A strict-correlation bound on the ground state of five electrons hopping on 8 sites of a kagome lattice

A finite lattice model has five spin-½ electrons, at most two per site. Along two unit vectors at 60°, the sites are A (1,0), B (2,0), C (2,1), D (1,2), E (2,2), F (3,2), G (0,3), H (2,3):

  A B
     C
    D E F
   G   H

The softened Coulomb pair energy 120/√(r² + 1) is rounded to w = 85, 60, 54, 42, 38, 33, 32 at squared distances r² = 1, 3, 4, 7, 9, 12, 13. A pair on one site has w = 120. A trap 26r² around C gives the rounded site energies v = A 78, B 26, C 0, D 26, E 26, F 78, G 104, H 104. With n_i counting the particles on site i, the Hamiltonian is Ĥ = T + Σ v_i n_i + W, where W is the total repulsion and T hops with amplitude −t = −20 along the bonds AB, BC, CD, CE, DE, DG, EF, EH, FH. E₀ is its lowest eigenvalue.

Bounds are rounded outwards (lower ones down, upper ones up). Gaps come from the printed numbers.

The pair energies are
    A   B   C   D   E   F   G   H
A 120  85  60  54  42  33  42  32
B     120  85  60  54  42  42  38
C         120  85  85  60  54  54
D             120  85  54  85  60
E                 120  85  60  85
F                     120  42  85
G                         120  54
H                             120

Upper bounds. Without hopping, the best configuration (list of occupied sites) is ABCDF, with repulsion 85 + 60 + 54 + 33 + 85 + 60 + 42 + 85 + 60 + 54 = 618 and site energy 208, so E₀ ≤ 826. A trial vector from diagonalizing 1568 states of least |S_z| gives E₀ ≤ 686.18, with ⟨n⟩ = A 0.64, B 1.15, C 0.54, D 0.72, E 0.69, F 0.67, G 0.28, H 0.32 (rounding makes them total 5.01). Gaps are relative to the 139.82 that hopping gains.

Lower bounds. For any potential u, Ĥ = (T + Σ (v_i + u_i) n_i) + (W − Σ u_i n_i). The first part describes free fermions, and is at least the sum of its lowest filled levels, which are rounded down here. The second is classical, and is at least its minimum over the 504 configurations.
1. Take u = 0. The filled levels sum to −2·31.98 + 2·10.86 + 31.92 = −10.32. The classical minimum is 495, at ABFGH. So E₀ ≥ 484.68 (gap 144%).
2. Take u = −v, which leaves bare hopping. The filled levels sum to −2·54.10 − 2·28.83 − 20.00 = −185.86. The classical minimum is 618 + 208 = 826, at ABCDF. So E₀ ≥ 640.14 (gap 33%).
3. Take the mean field of the trial occupations, Σ_{j≠i} w_ij ⟨n_j⟩ + 60⟨n_i⟩, rounded and shifted: u = (12, 33, 92, 61, 69, 10, 0, 17). The filled levels sum to 2·35.08 + 2·50.52 + 72.15 = 243.35. The classical minimum is 584 − 213 = 371, at ACCGH. So E₀ ≥ 614.35 (gap 51%).
4. Maximize over u, which is Kohn–Sham theory with the strictly correlated functional, and round: u = (14, 67, 101, 72, 79, 21, 0, 18). The filled levels sum to 2·48.46 + 2·69.50 + 80.45 = 316.37. The classical minimum is 613 − 272 = 341, at ABCDH (tied with ABCEH, ABDEF and BCEFG). So E₀ ≥ 657.37 (gap 21%).

Before u is rounded, mixtures of the free ground states and of the classical minima share one density, A 0.75, B 1.00, C 0.57, D 0.72, E 0.71, F 0.68, G 0.25, H 0.32 (uncertified). The determinant of the filled levels is itself a trial state, with energy at most 695.6. The gap of 28.81 has two sources: the trial vector lies 6.24 above step 4's sum of levels and 22.57 above its classical minimum. Eight of the vector's likeliest configurations are
configuration | repulsion W | Σu | W − Σu above its minimum | probability
ABDEF | 594 | 253 | 0 | 0.075
BBDEF | 656 | 306 | 9 | 0.049
ABCDF | 618 | 275 | 2 | 0.044
ABDEH | 595 | 250 | 4 | 0.031
ABCEF | 631 | 282 | 8 | 0.029
ABEFG | 527 | 181 | 5 | 0.025
ABDDF | 616 | 246 | 29 | 0.023
BBDEH | 654 | 303 | 10 | 0.022

Changing the hopping, with u optimized anew and each gap relative to that hopping's gain:
t | E₀ ≥, with u = 0 | E₀ ≥, best u | E₀ ≤ | gap
2 | 568.5 | 812.58 | 821.78 | 218%
5 | 560.1 | 789.02 | 806.31 | 88%
15 | 516.1 | 702.38 | 729.16 | 28%
20 | 484.6 | 657.37 | 686.18 | 21%
50 | 243.7 | 383.83 | 417.08 | 8.1%
200 | −1124.1 | −1005.33 | −966.47 | 2.2%